Weighted cluster bounds for the Hubbard model on a chain with triangles and five sites per cell at n = 1

Spin-½ electrons move on an infinite one-dimensional lattice with sites A, B, C, D and E in each cell. Each cell's bonds, with the far end's cell offset in brackets, are of four types:
  α: A–B, A–C
  β: B–C
  γ: B–D, B–E, C–D, C–E
  δ: E–D(1)
Coordination numbers are 2 for A, 4 for B and C, and 3 for D and E.

  H = −Σ_bonds t T_ij + Σ_sites U d_i,

with T_ij = Σ_σ (c†_iσ c_jσ + h.c.), n_i = n_i↑ + n_i↓ and d_i = n_i↑ n_i↓. Here t = 1 and U = 16. There is n = 1 electron per site, and e is the ground-state energy per site. How well do clusters of 2 to 8 sites, and stars, bound e from below?

Bounds are rounded outwards (lower ones down, upper ones up), and levels are rounded down unless marked “about”. Unless stated otherwise, gaps and percentages come from the printed numbers.

Single bonds. Sharing each site's terms equally among its bonds writes H − μ Σ n_i, with μ = 8, as a sum of two-site operators h.
  α, 2 per cell (1 = A, 2 = B): h = −T_12 + 8 d_1 + 4 d_2 − 4 n_1 − 2 n_2. With N = 0 to 4 electrons the lowest levels are 0, −3 − √2 ≥ −4.4143, −3 − √13 ≥ −6.6056, −3 − √2 ≥ −4.4143 and 0.
  β, 1 per cell (1 = B, 2 = C): h = −T_12 + 4(d_1 + d_2) − 2(n_1 + n_2). The levels are 0, −3, −2 − 2√2 ≥ −4.8285, −3 and 0.
  γ, 4 per cell (1 = B, 2 = D): h = −T_12 + 4 d_1 + (16/3) d_2 − 2 n_1 − (8/3) n_2. The levels are 0, −7/3 − (1/3)√10 ≥ −3.3875, −7/3 − (1/3)√85 ≥ −5.4066, −7/3 − (1/3)√10 ≥ −3.3875 and 0.
  δ, 1 per cell (1 = E, 2 = D): h = −T_12 + (16/3)(d_1 + d_2) − (8/3)(n_1 + n_2). The levels are 0, −11/3, −6, −11/3 and 0.
A cell has ⟨Σ n_i⟩ = 5, so e ≥ [2 × (−6.6056) − 4.8285 + 4 × (−5.4066) − 6 + 8 × 5]/5 ≥ −1.1333.

Stars. Give each site its own terms, with μ = 8, and half of each of its bonds. Its neighbours then enter through a single orbital 2, with hopping ½√(Σt²).
  A: Σt² = 2 × 1², so h = −√0.5 T_12 + 16 d_1 − 8 n_1, with lowest levels 0, −4 − 0.5√66 ≥ −8.0621, −4 − 3√2 ≥ −8.2427, −4 − 0.5√66 ≥ −8.0621 and 0 for N = 0 to 4.
  B and C: Σt² = 4 × 1², so h = −T_12 + 16 d_1 − 8 n_1, with lowest levels 0, −4 − √17 ≥ −8.1232, −4 − 2√5 ≥ −8.4722, −4 − √17 ≥ −8.1232 and 0 for N = 0 to 4.
  D and E: Σt² = 3 × 1², so h = −√0.75 T_12 + 16 d_1 − 8 n_1, with lowest levels 0, −4 − 0.5√67 ≥ −8.0927, −4 − √19 ≥ −8.3589, −4 − 0.5√67 ≥ −8.0927 and 0 for N = 0 to 4.
So e ≥ [−8.2427 + 2 × (−8.4722) + 2 × (−8.3589) + 8 × 5]/5 ≥ −0.3810.

Upper bounds come from trial states. Uncorrelated sites, filled at random so as to minimize just the on-site terms, have energy 0. A Hartree–Fock state in a doubled cell (local spins up to 0.49, hardly any net spin) gives e ≤ −0.17311. Matrix-product states of bond dimension 16, 40 and 100 give e ≤ −0.21525, −0.21736 and −0.21750. A gap is the distance from a lower bound to −0.21750, relative to the energy 0.21750 gained over the uncorrelated sites.

Anderson's clusters. Averaging a ground state over the lattice's symmetries keeps its energy and gives equivalent terms equal means. The equivalent sites are B ~ C and D ~ E. So if a cluster operator h has the same total coefficient, for each type of term, as one cell of H − μ Σ n_i, then 5e − 5μ = ⟨h⟩, which is at least the lowest level λ of h over all sectors of particle number and Sᶻ. Each bound has its own best μ, and a cluster's means refer to a mixture of the lowest states of h with the right density. Several clusters (I, II, …) may share h, and then their λ add. In equal sharing, each of them counts once for every symmetric copy that it has per cell. The table gives the lower bound on e when each total is shared equally, and when the shares are optimized. Sites are named by position, so B1 is site B of cell 1.
row | sites | shape | bonds | largest sector | equal weights | optimized | gap | seconds
(a) | A0 B0 C0; B0 E0 D1 | triangle; path | 2α 1β; 1γ 1δ | 9 | −0.77227 | −0.62269 | 186% | 0.1
(b) | A0 B0 C0 D0; B0 C0 E0 D1 | two triangles; triangle, one dangling site | 2α 1β 2γ; 1β 2γ 1δ | 36 | −0.36932 | −0.30888 | 42% | 0.2
(c) | A0 B0 C0 E0 D1 | two triangles, one dangling site | 2α 1β 2γ 1δ | 100 | −0.36268 | −0.28156 | 29% | 0.1
(d) | A0 B0 C0 D0 E0 D1 | three triangles, one dangling site | 2α 1β 4γ 1δ | 400 | −0.27327 | −0.23079 | 6.1% | 0.5
(e) | E0 A1 B1 C1 D1 E1 D2 | three triangles, two dangling sites | 2α 1β 4γ 2δ | 1225 | −0.25888 | −0.22279 | 2.4% | 1
(f) | A0 B0 C0 E0 A1 B1 C1 D1 | four triangles | 4α 2β 4γ 1δ | 4900 | −0.27933 | −0.27933 | 28% | 3
(g) | A0 B0 C0 D0 E0 B1 C1 D1 | four triangles | 2α 2β 6γ 1δ | 4900 | −0.28898 | −0.22466 | 3.3% | 6
With equal weights (f) and (g) each lose to some smaller cluster. Optimized, (d) with 6 sites beats every equal-weight row.

Number the sites as listed, from 1. Row (a) has bonds α 12 13, β 23 in I and γ 12, δ 23 in II. Its optimized weights, at μ = 6.83, round to
  h on I = −2(T_12 + T_13)/2 − T_23 + 16 d_1 + 13.06(d_2 + d_3)/2 − 6.83 n_1 − 6.79(n_2 + n_3)/2.
  h on II = −4 T_12 − T_23 + 18.94 d_1 + 32.01 d_2 − 0.01 d_3 − 6.87 n_1 − 13.65 n_2 − 0.01 n_3.
With 0, 1, 2, … electrons the lowest levels are about 0.00, −7.48, −12.20, −14.349, −11.76, −7.62, 1.82 on I; 0.00, −15.56, −22.915, −22.915, −22.914, −10.46, 9.88 on II. The proved minima give e ≥ [−14.34855 − 22.91489 + 6.83 × 5]/5 ≥ −0.62269.

Row (c) has bonds α 12 13, β 23, γ 24 34, δ 45. Its optimized weights, at μ = 8.27, round to
  h = −2(T_12 + T_13)/2 − T_23 − 4(T_24 + T_34)/2 − T_45 + 16 d_1 + 32(d_2 + d_3)/2 + 32.05 d_4 − 0.05 d_5 − 8.27 n_1 − 16.54(n_2 + n_3)/2 − 16.57 n_4 + 0.03 n_5.
The levels are about 0.00, −17.61, −28.45, −36.41, −42.760, −42.758, −42.759, −36.41, −28.21, −19.09, −2.70. The proved minimum gives e ≥ [−42.75967 + 8.27 × 5]/5 ≥ −0.28194. A separate certificate, not shown, has less rounded coefficients, and its own minimum over all particle numbers gives −0.28156.

Row (d) has bonds α 12 13, β 23, γ 24 25 34 35, δ 56. Its optimized weights, at μ = 7.76, round to
  h = −2(T_12 + T_13)/2 − T_23 − 1.07(T_24 + T_34)/2 − 2.93(T_25 + T_35)/2 − T_56 + 16 d_1 + 32(d_2 + d_3)/2 + 0.94 d_4 + 31.26 d_5 − 0.2 d_6 − 7.76 n_1 − 15.52(n_2 + n_3)/2 − 0.49 n_4 − 15.13 n_5 + 0.1 n_6.
The levels are about 0.00, −15.83, −25.93, −33.58, −39.44, −39.957, −39.954, −39.955, −39.49, −32.66, −23.74, −14.26, 2.40. The proved minimum gives e ≥ [−39.95654 + 7.76 × 5]/5 ≥ −0.23131. A separate certificate with less rounded coefficients gives −0.23079.

Row (e) has bonds α 23 24, β 34, γ 35 36 45 46, δ 15 67. In its certificate, at μ = 7.9, h is the sum over rows of the coefficient times the average of the operators.
operators | equal share | mean at equal shares (uncertified) | optimized coefficient, rounded
d_i on D and E, total 32:
  d_1, d_7 | 1/2 | 0.005 | −0.07
  d_5, d_6 | 1/2 | 0.02 | 32.07
n_i on D and E, total −15.8:
  n_1, n_7 | 1/2 | 1.00 | 0.04
  n_5, n_6 | 1/2 | 1.00 | −15.84
The terms that leave no choice add −2(T_23 + T_24)/2 − T_34 − 4(T_35 + T_36 + T_45 + T_46)/4 − (T_15 + T_67)/2 + 16 d_2 + 32(d_3 + d_4)/2 − 7.9 n_2 − 15.8(n_3 + n_4)/2.
The levels are about 0.00, −10.91, −20.58, −28.04, −35.01, −40.567, −40.613, −40.614, −40.609, −40.56, −34.50, −26.69, −18.62, −9.12, 1.00. The proved minimum gives e ≥ [−40.61396 + 7.9 × 5]/5 ≥ −0.22280. A separate certificate with less rounded coefficients gives −0.22279.

Reweighting (e) gains 0.03609, or 87% of its gap at equal weights. By the unrounded bounds of separate runs, reweighting only d_i gives 31% of that gain and only n_i gives under 1%.

The gap 0.00529 of (e) splits among the terms of H by the difference of their uncertified means:
term | coefficient per site | mean in the bound | in the best trial state | part of the gap
T_ij on α bonds | −0.4 | 0.32610 | 0.32833 | −0.0009
T_ij on β bonds | −0.2 | 0.00664 | 0.00637 | 0.0001
T_ij on γ bonds | −0.8 | 0.29450 | 0.28690 | 0.0061
T_ij on δ bonds | −0.2 | 0.32913 | 0.29710 | 0.0064
d_i on A | 3.2 | 0.00880 | 0.00885 | 0.0002
d_i on B and C | 6.4 | 0.01562 | 0.01521 | −0.0026
d_i on D and E | 6.4 | 0.01286 | 0.01224 | −0.0040

Result: −0.22279 ≤ e ≤ −0.21750, a gap of 2.4%. The lower bound comes from the separate certificate for row (e). The best mean-field energy found, −0.17311, is too high by 0.04439 to 0.04968.